Gap of an XYZ ferromagnet at its factorizing field on the Shastry–Sutherland lattice

Spins ½ sit on the Shastry–Sutherland lattice (each site has 4 axial bonds and 1 diagonal bond). H sums a term h over the bonds: P + (3/2)Q, where P projects on |↑↑⟩ − 2|↓↓⟩ and Q on the singlet. Bound the least nonzero level Δ in the limit of large tori.

All bounds are rounded outwards (lower ones down, upper ones up). The percentage width comes from the printed bounds.

In Pauli matrices, h = 5/8 − (23/40)XX′ − (7/40)YY′ − (1/8)ZZ′ − (3/20)(Z + Z′). The two uniform products of |↑⟩ ± (√2/2)|↓⟩ have zero energy, and overlap by 1/3 per site.

Upper bounds. Call one ground state's spin 0 and the orthogonal spin 1. Then h gives 01 the energy 23/20 and 11 the energy 1/5, with amplitude −7/20 for 01 ↔ 10 and −√2/5 for 01 ↔ 11. Waves of a few flips become orthogonal to both ground states on large tori. One flip spread evenly over all sites costs 5 × 4/5 = 4. The normalized uniform waves of one flip, two on axial bonds and two on diagonal bonds have the matrix [[4,−4/5,−2/5], [−4/5,181/20,−7/10], [−2/5,−7/10,47/5]], whose lowest level gives Δ ≤ 3.84. Bloch waves of all configurations within 1, 2 moves of one flip (14, 68 per cell, 0.05 s) give 3.84, 3.81, and 95.1% of the best one's weight is on single flips. Allowing up to 4 moves gains nothing in the first 3 digits.

Lower bounds come from H² ≥ γH. In H², products of disjoint bonds are ≥ 0, and adjacent ones obey {h,h′} ≥ −c(h + h′), with c set by the worse parity sector of three spins:
on ↓↑↑, ↑↓↑, ↑↑↓, ↓↓↓: h + h′ = [[19,−15,0,−8], [−15,30,−15,0], [0,−15,19,−8], [−8,0,−8,32]]/20, {h,h′} = [[120,−285,289,−248], [−285,450,−285,240], [289,−285,120,−248], [−248,240,−248,512]]/400, c = 169/380
Also h ≤ h² ≤ (3/2)h. So each bond is left with γ = 1 − 8 × 169/380 ≈ −2.6, which proves nothing.

Knabe's argument squares the star of bonds at each site, which counts each adjacent pair once and each h² twice. The star of 5 has gap ≥ 0.914. Then each bond is left with γ = 0.914 + 0.914 − 3/2, and Δ ≥ 0.328.
The triangles of bonds have gap 7/5. Square each instead, correct the count of h², and pay c for the adjacent pairs left over. Then the weakest bonds, the axial ones, are left with γ = 1 × 7/5 − 6 × 169/380 ≈ −1.3, which proves nothing.

A semidefinite program instead splits H² − γH, sharing out its nearby products and each P and Q among clusters so that every cluster's operator is ≥ 0:
clusters added | shapes so far | unknown weights | Δ ≥ | seconds
three connected sites | 4 | 12 | fails (≈ −0.13) | 0.02
a site with its neighbours and all their mutual bonds | 5 | 38 | 1.49 | 0.1
loops of 3 and 4 sites | 6 | 42 | 2.01 | 0.1
all connected sets of 4 | 20 | 171 | 2.01 | 0.3
all connected sets of 5 | 72 | 1005 | 2.75 | 2
Without the products of disjoint bonds, the last row would give 1.23.

So 2.75 ≤ Δ ≤ 3.81, a width of 28% of the upper bound.